The lowest level of charges 10 and −1 in a plane at R = 0.032, by local energies

In atomic units and in the 2D continuum, one electron has h = −∇²/2 − 10/r₁ + 1/r₂, with the two centres fixed 0.032 apart. Bound its lowest energy E.

Final and intermediate bounds are rounded outwards (lower ones down, upper ones up), with their coefficients and those of P rounded in the safe direction. Gaps come from the printed bounds.

1. One centre. Dropping 1/r₂ leaves an atom, whose lowest level here has n = 1/2: E ≥ −10²/(1/2) = −200.

2. Separation. Put ξ = (r₁ + r₂)/0.032, η = (r₂ − r₁)/0.032, x = (1 − η)/2 and ψ = (ξ + c)^σ·e^(βη − pξ)P(x), with σ = 0.288/(2p) − 1/2. Then hψ/ψ + 2p²/0.032² = (GP/P − f)/(2r₁r₂), where y = 1/(ξ + c),
f = σ[2pc + σ − 2(p(c² − 1) + c(σ − 1/2))y + (σ − 1)(c² − 1)y²] and GP = x(1 − x)(4(p² − β²)P + 4βP′ − P″) + (1 − 2x)((β − 0.352)P − (1/2)P′).
By Barta's inequality, P > 0 and GP ≥ P·max f prove that h is at least −2p²/R², with R the distance between the centres. P comes from the power series, and a polynomial is nonnegative on [0, 1] if its coefficients' running sums are.
At p = 0.306, σ = 0.288/0.612 − 1/2 ≈ −0.029412, and c = 1.7 gives f ≤ −0.0297 − 0.0189y + 0.0573y² ≤ −0.0288 for 0 < y ≤ 1/2.7.
With β = 0.325, P = 1 has GP + 0.0288P = 0.0018 + 0.006044x + 0.047956x², with running sums 0.0018, 0.007844, 0.0558.
So E ≥ −2·0.306²/0.032² = −23409/128 ≥ −182.883.
At p = 0.301, σ = 0.288/0.602 − 1/2 ≈ −0.021595, and c = 2 gives f ≤ −0.0255 − 0.0060y + 0.0662y² ≤ −0.0201 for 0 < y ≤ 1/3.
With β = 0.25, P = 1 − 0.164x has GP + 0.0201P = 0.0001 + 0.0018356x − 0.000294256x² + 0.018434256x³, with running sums 0.0001, 0.0019356, 0.001641344, 0.0200756.
So E ≥ −2·0.301²/0.032² = −90601/512 ≥ −176.956.
At p = 0.2984, σ = 0.288/0.5968 − 1/2 ≈ −0.017426, and c = 1.7 gives f ≤ −0.01737 − 0.01100y + 0.03351y² ≤ −0.01684 for 0 < y ≤ 1/2.7.
With β = 0.175, P = 1 − 0.3204x + 0.0314x² − 0.0045x³ has GP + 0.01684P = 0.00004 + 0.000105504x + 0.000601191104x² + 0.000131510432x³ − 0.000531761616x⁴ + 0.00105151608x⁵, with running sums 0.00004, 0.000145504, 0.000746695104, 0.000878205536, 0.00034644392, 0.00139796.
So E ≥ −2·0.2984²/0.032² ≥ −173.912.

3. The reverse inequality. If GP ≤ fP everywhere, ψ is a trial state with energy at most −2p²/0.032². With c = 1.7, p = 0.2974 gives f ≥ −0.015731 − 0.009950y + 0.030340y² ≥ −0.01655.
With β = 0.25, P = 1 − 0.1709x − 0.0064x² − 0.0031x³ − 0.0006x⁴ has GP + 0.01655P = −0.000209555x − 0.000090965136x² + 0.00003226308x³ − 0.002938632768x⁴ + 0.0025370676x⁵ + 0.000062272224x⁶, with running sums 0, −0.000209555, −0.000300520136, −0.000268257056, −0.003206889824, −0.000669822224, −0.00060755.
So E ≤ −2·0.2974²/0.032² ≤ −172.747.

Result: −173.912 ≤ E ≤ −172.747. Relative to the trial state's total binding, 172.747, the gaps are 15.8% (one centre), 5.9% (P of degree 0), 2.4% (P of degree 1) and 0.67% (P of degree 3). Numerical separation gives −173.344 (uncertified), 0.568 above the lower bound and 0.597 below the upper. At p = 0.2984, the best functions of ξ and η would have max f ≈ −0.017417 and min GP/P ≈ −0.016474 (uncertified), where the proof has −0.01684 for both.
With the centres' own energy −10/0.032, the total lies between −486.412 and −485.247, at least 285.247 below the separated limit −200.

Second case. One electron has h = −∇²/2 − 10/r₁ + 1/r₂, with the two centres fixed 0.064 apart.

1. One centre. As in the last case.

2. Separation. Put ξ = (r₁ + r₂)/0.064, η = (r₂ − r₁)/0.064, x = (1 − η)/2 and ψ = (ξ + c)^σ·e^(βη − pξ)P(x), with σ = 0.576/(2p) − 1/2. Then hψ/ψ + 2p²/0.064² = (GP/P − f)/(2r₁r₂), where y = 1/(ξ + c),
f = σ[2pc + σ − 2(p(c² − 1) + c(σ − 1/2))y + (σ − 1)(c² − 1)y²] and GP = x(1 − x)(4(p² − β²)P + 4βP′ − P″) + (1 − 2x)((β − 0.704)P − (1/2)P′).
At p = 0.62, σ = 0.576/1.24 − 1/2 ≈ −0.035484, and c = 1.4 gives f ≤ −0.0603 − 0.0109y + 0.0353y² ≤ −0.0587 for 0 < y ≤ 1/2.4.
With β = 0.6, P = 1 − 0.091x has GP + 0.0587P = 0.0002 + 0.0003223x + 0.0929904x² + 0.0088816x³, with running sums 0.0002, 0.0005223, 0.0935127, 0.1023943.
So E ≥ −2·0.62²/0.064² = −24025/128 ≥ −187.696.
At p = 0.6142, σ = 0.576/1.2284 − 1/2 ≈ −0.031097, and c = 1.37 gives f ≤ −0.05136 − 0.01175y + 0.02812y² ≤ −0.05131 for 0 < y ≤ 1/2.37.
With β = 0.4, P = 1 − 0.506x + 0.096x² − 0.019x³ has GP + 0.05131P = 0.00031 + 0.0012277x + 0.00273012064x² + 0.01688697912x³ − 0.0202831544x⁴ + 0.01651036464x⁵, with running sums 0.00031, 0.0015377, 0.00426782064, 0.02115479976, 0.00087164536, 0.01738201.
So E ≥ −2·0.6142²/0.064² ≥ −184.201.
At p = 0.6129, σ = 0.576/1.2258 − 1/2 ≈ −0.030103, and c = 1.37 gives f ≤ −0.04964 − 0.01136y + 0.02720y² ≤ −0.04959 for 0 < y ≤ 1/2.37.
With β = 0.3, P = 1 − 0.7089x + 0.214x² − 0.0508x³ + 0.0065x⁴ − 0.0012x⁵ has GP + 0.04959P = 0.00004 + 0.000246889x + 0.000080459804x² + 0.000728315156x³ − 0.000826742472x⁴ + 0.002747449172x⁵ − 0.002567509428x⁶ + 0.001371102768x⁷, with running sums 0.00004, 0.000286889, 0.000367348804, 0.00109566396, 0.000268921488, 0.00301637066, 0.000448861232, 0.001819964.
So E ≥ −2·0.6129²/0.064² ≥ −183.422.

3. The reverse inequality. If GP ≤ fP everywhere, ψ is a trial state with energy at most −2p²/0.064². With c = 1.37, p = 0.612 gives f ≥ −0.048455 − 0.011096y + 0.026549y² ≥ −0.04962.
With β = 0.5, P = 1 − 0.30876x + 0.00919x² − 0.01178x³ − 0.00353x⁴ − 0.00128x⁵ − 0.00041x⁶ has GP + 0.04962P = −0.0000076312x + 0.00000434604x² − 0.0000768244x³ + 0.00005197068x⁴ − 0.0001626816x⁵ − 0.0062180482x⁶ + 0.00518613312x⁷ + 0.00020425216x⁸, with running sums 0, −0.0000076312, −0.00000328516, −0.00008010956, −0.00002813888, −0.00019082048, −0.00640886868, −0.00122273556, −0.0010184834.
So E ≤ −2·0.612²/0.064² = −23409/128 ≤ −182.882.

Result: −183.422 ≤ E ≤ −182.882. Relative to the trial state's total binding, 182.882, the gaps are 9.4% (one centre), 2.6% (P of degree 1), 0.72% (P of degree 3) and 0.30% (P of degree 5). Numerical separation gives −183.183 (uncertified). At p = 0.6129, the best functions of ξ and η would have max f ≈ −0.050001 and min GP/P ≈ −0.049269 (uncertified), where the proof has −0.04959 for both.
With the centres' own energy −10/0.064, the total lies between −339.672 and −339.132, at least 139.132 below the separated limit −200.